Stability against breakup of charges (−1, −2, −2, +5) of masses (10, 5, 5, 1)

Four point charges move in continuous three-dimensional space, with H = Σ pᵢ²/2mᵢ + Σᵢ<ⱼ qᵢqⱼ/rᵢⱼ and ħ = 1. Particles 1 to 4 have charges −1, −2, −2, +5 and masses 10, 5, 5, 1. E is the bottom of the spectrum, at zero total momentum, with identical particles symmetric in space. Labels such as 14 name groups of particles. Is there a bound state, and by how much?

All bounds are rounded outwards (lower ones down, upper ones up). Percentages come from the printed numbers and, except the first trial function's, are rounded down.

By the HVZ theorem the continuum starts at the lowest breakup into two fragments. A trial energy proves binding only against lower bounds on those. A fragment with no attraction counts as 0, and a pair with attraction −g/r and ν = 1/mᵢ + 1/mⱼ has −g²/(2ν). Triples are bounded below by a verified local energy (Barta) or by their pairs. Upper bounds come from Gaussians or from their own breakups. Rounded outwards:
14: g = 5, ν = 1.1, energy [−11.364, −11.363]
24, 34: g = 10, ν = 1.2, energy [−41.667, −41.666]
124, 134: [−51.751, −51.651], at least 23% below its pair 24
234: [−72.162, −72.057], at least 72% below its pair 24

The breakups, up to symmetry, are:
fragments | their charges | energy
234 + 1 | +1, −1 | [−72.162, −72.057]
124 + 3 | +2, −2 | [−51.751, −51.651]
12 + 34 | −3, +3 | [−41.667, −41.666]
14 + 23 | +4, −4 | [−11.364, −11.363]
123 + 4 | −5, +5 | 0
The lowest is 234 + 1. If the lowest breakup has oppositely charged fragments, their 1/r tail binds them. Here every breakup is of that type. So the system is bound whatever a trial function gives.

A first trial function is exp(−Σ aᵢⱼrᵢⱼ²), with a₁₄ = 0.29, a₂₄ = a₃₄ = 14 and the rest zero. Its kinetic energy is (3/2)Σaν ≈ (3/2)(0.29 × 1.1 + 2 × 14 × 1.2) ≈ 50.9. Each ⟨1/r⟩ is √(8/(πΩ)), where Ω is the pair's resistance in a network of conductances aᵢⱼ: Ω₁₂ = Ω₁₃ = 3.520, Ω₁₄ = 3.448, Ω₂₃ = 0.1429, Ω₂₄ = Ω₃₄ = 0.07143. The potential energy is 4 × 0.8505 − 5 × 0.8594 + 4 × 4.221 − 20 × 5.971 ≈ −103.4. The total, about −52.5, is 27% short of −72.162.

Sums of such Gaussians, symmetrized and with every aᵢⱼ locally optimized as a random search adds terms, under a growing cap on their widths, give in ball arithmetic the upper bounds U. Margins are relative, and rounded down.
Gaussians | U | margin below −72.162 | below −72.057 (no proof) | seconds
1 | −65.6 | −9.10% | −8.97% | 0.01
3 | −72.9 | 1.02% | 1.16% | 0.05
8 | −74.2 | 2.82% | 2.97% | 0.3
20 | −74.665 | 3.46% | 3.61% | 0.7
60 | −74.728 | 3.55% | 3.70% | 1.8
200 | −74.733 | 3.56% | 3.71% | 11

U first passes −72.162 with three Gaussians. The system is bound, by at least 2.57. A separate splitting of H into triples gives E ≥ −77.80, so the binding energy is at most 5.75.

In the last trial state (⟨1/r⟩ is rounded so as to raise the energy, and ⟨r⟩ is uncertified):
pairs | qᵢqⱼ | ⟨1/r⟩ | ⟨r⟩ | ⟨r⟩ of the pair alone
12, 13 | +2 | 3.9908 | 0.332 | –
14 | −5 | 4.4486 | 0.325 | 0.330
23 | +4 | 6.0643 | 0.209 | –
24, 34 | −10 | 8.3721 | 0.176 | 0.180